Building a superpotential for a Coulomb, logarithmic and linear potential for bottomonium, one function at a time

In the continuum in three dimensions, H = −0.2∇² + V(r), in GeV and GeV⁻¹, for two quarks of mass 5, with V(r) = −0.25/r + 0.2 ln r + 0.1r. Bound the lowest level E with ℓ = 0 and with ℓ = 1 by factorizing H. Errors are relative to the kinetic energy.

Bounds are rounded outwards (lower ones down, upper ones up). Errors come from the printed numbers, unless stated otherwise.

For ℓ = 0 and any φ(r), let A = d/dr − 1/r + φ. On reduced radial functions H = 0.2A†A + L, where L = V + 0.2(φ′ + 2φ/r − φ²), so E ≥ inf L (Barta), as A†A ≥ 0. If the solution of Au = 0 has a finite norm and energy, it gives the upper bound ⟨L⟩. Maximizing inf L is a convex problem. Of 32 candidate terms, each step adds the one that does best and can be rounded and proved in interval arithmetic, with near ties going to the shorter formula. A few of the others, picked by rank, are compared with it, using unrounded and uncertified optima. The tables give each step's bounds, L at a few radii, and the time to round and prove the lower bound. Errors are measured from the middle of the node count's interval.

1. Alone, √(2 + r) leaves an error of 12%. Using a constant instead would make it 2.2 times as large, and using 1/(5 + r) instead would make it 3.4 times as large. With φ = 0.7√(2 + r), L = −0.25/r − 0.196 + 0.002r + 0.28√(2 + r)/r + 0.2 ln r + 0.07/√(2 + r) ≥ 0.075, tightest at r ≈ 0.77. Here u = r exp(−7(2 + r)^(3/2)/15).
2. Adding r/√(4 + r²) removes 85% of the error. That gain would be 93% as large with r e^(−0.2r), 1.5% with √r and under 1% with 1/r. With φ = 0.58√(2 + r) + 0.493r/√(4 + r²), L = −0.25/r − 0.13456 + 0.03272r + 0.232√(2 + r)/r + 0.2 ln r − 0.114376r√(2 + r)/√(4 + r²) + 0.058/√(2 + r) + 0.2958/√(4 + r²) − 0.0486098r²/(4 + r²) − 0.0986r²/(4 + r²)^(3/2) ≥ 0.1064, tightest at r ≈ 0.60 and 1.9. Here u = r exp(−29(2 + r)^(3/2)/75 − 0.493√(4 + r²)).
3. Adding r e^(−2r) removes 87% of the error. That gain would be 97% as large with 1/(0.5 + r), 14% with √r and under 1% with 1/r. With φ = 0.477√(2 + r) + 0.741r/√(4 + r²) + 0.388r e^(−2r), φ′ = 0.2385/√(2 + r) + 2.964/(4 + r²)^(3/2) + 0.388(1 − 2r)e^(−2r) and L ≥ 0.11118, tightest at r ≈ 0.74.
4. Adding √r removes 55% of the error. That gain would be 94% as large with 1/(0.5 + r). With φ = 0.45√(2 + r) + 0.54r/√(4 + r²) + 0.319r e^(−2r) + 0.1469√r, φ′ = 0.225/√(2 + r) + 2.16/(4 + r²)^(3/2) + 0.319(1 − 2r)e^(−2r) + 0.07345/√r and L ≥ 0.11158, tightest at r ≈ 0.74 and 1.9.
5. Adding e^(−2r) removes 55% of the error. That gain would be 83% as large with 1/(0.5 + r). With φ = 0.486√(2 + r) + 0.32r/√(4 + r²) + 0.17r e^(−2r) + 0.21146√r − 0.0593e^(−2r), φ′ = 0.243/√(2 + r) + 1.28/(4 + r²)^(3/2) + 0.17(1 − 2r)e^(−2r) + 0.10573/√r + 0.1186e^(−2r) and L ≥ 0.11176, tightest at r ≈ 0.87 and 1.9.

A validated node count gives 0.111904852 < E < 0.111904853, with a kinetic energy near 0.310.
step | lower | error | upper | error | L(0.2) | L(0.55) | L(1) | L(1.7) | L(3) | time
1 | 0.075 | 12% | 0.1133 | 0.45% | 0.356 | 0.088 | 0.081 | 0.120 | 0.186 | 10 ms
2 | 0.1064 | 1.8% | 0.11203 | 0.040% | 0.1891 | 0.1067 | 0.1086 | 0.1068 | 0.1155 | 30 ms
3 | 0.11118 | 0.23% | 0.111916 | 0.0036% | 0.11213 | 0.11127 | 0.11123 | 0.11145 | 0.1257 | 80 ms
4 | 0.11158 | 0.10% | 0.11190557 | 0.00023% | 0.11180 | 0.11179 | 0.11177 | 0.11169 | 0.11531 | 0.1 s
5 | 0.11176 | 0.047% | 0.11190497 | 0.000038% | 0.11199 | 0.11192 | 0.11178 | 0.11179 | 0.11288 | 0.2 s

Refitting without one term multiplies the final unrounded error by 27 (√(2 + r)), 34 (r/√(4 + r²)), 9.7 (r e^(−2r)), 4.4 (√r) and 2.3 (e^(−2r)). At step 5 the dual optimum (uncertified), the lowest-energy distribution that these terms can't rule out, puts probabilities 0.096, 0.604 and 0.300 at r ≈ 0.254, 0.862 and 1.95. Its ⟨r⟩ ≈ 1.13 and ⟨V⟩ ≈ −0.199 compare with the true 1.13 and −0.199.

For ℓ = 1, L = V + 0.2(φ′ + 4φ/r − φ²).

1. Alone, √(0.5 + r) leaves an error of 5.5%. Using a constant instead would make it 3.9 times as large, and using 1/(5 + r) instead would make it 6.2 times as large. With φ = 0.707√(0.5 + r), L = −0.25/r − 0.0499849 + 0.0000302r + 0.5656√(0.5 + r)/r + 0.2 ln r + 0.0707/√(0.5 + r) ≥ 0.446, tightest at r ≈ 1.3. Here u = r² exp(−707(0.5 + r)^(3/2)/1500).
2. Adding r/(25 + r²) removes 93% of the error. That gain would be 99% as large with r e^(−0.2r). With φ = 0.63√(0.5 + r) + 2.413r/(25 + r²), L = −0.25/r − 0.03969 + 0.02062r + 0.504√(0.5 + r)/r + 0.2 ln r + 0.063/√(0.5 + r) − 0.608076r√(0.5 + r)/(25 + r²) + 2.413/(25 + r²) − 2.1297138r²/(25 + r²)² ≥ 0.4599, tightest at r ≈ 1.3 and 2.5. Here u = r² (25 + r²)^(−1.2065) exp(−0.42(0.5 + r)^(3/2)).
3. Adding 1/(0.5 + r) removes 73% of the error. That gain would be 77% as large with r/(0.25 + r²). With φ = 0.707√(0.5 + r) + 1.08r/(25 + r²) − 0.076/(0.5 + r), φ′ = 0.3535/√(0.5 + r) − 1.08(5 + r)(r − 5)/(25 + r²)² + 0.304/(1 + 2r)² and L ≥ 0.46072, tightest at r ≈ 1.1 and 2.7.

A validated node count gives 0.461018396 < E < 0.461018397, with a kinetic energy near 0.274.
step | lower | error | upper | error | L(0.5) | L(1.3) | L(2) | L(2.8) | L(4) | time
1 | 0.446 | 5.5% | 0.46157 | 0.20% | 0.513 | 0.447 | 0.456 | 0.473 | 0.498 | 20 ms
2 | 0.4599 | 0.41% | 0.461032 | 0.0050% | 0.4857 | 0.4600 | 0.4602 | 0.4602 | 0.4673 | 20 ms
3 | 0.46072 | 0.11% | 0.46101937 | 0.00036% | 0.46435 | 0.46082 | 0.46092 | 0.46074 | 0.46314 | 0.1 s

At step 2 the dual optimum (uncertified), the lowest-energy distribution that these terms can't rule out, puts probabilities 0.4009 and 0.5991 at r ≈ 1.187 and 2.587. Its ⟨r⟩ ≈ 2.03 and ⟨V⟩ ≈ 0.188 compare with the true 2.04 and 0.187.

These factorizations alone put the excitation energy between 0.34881 and 0.34926.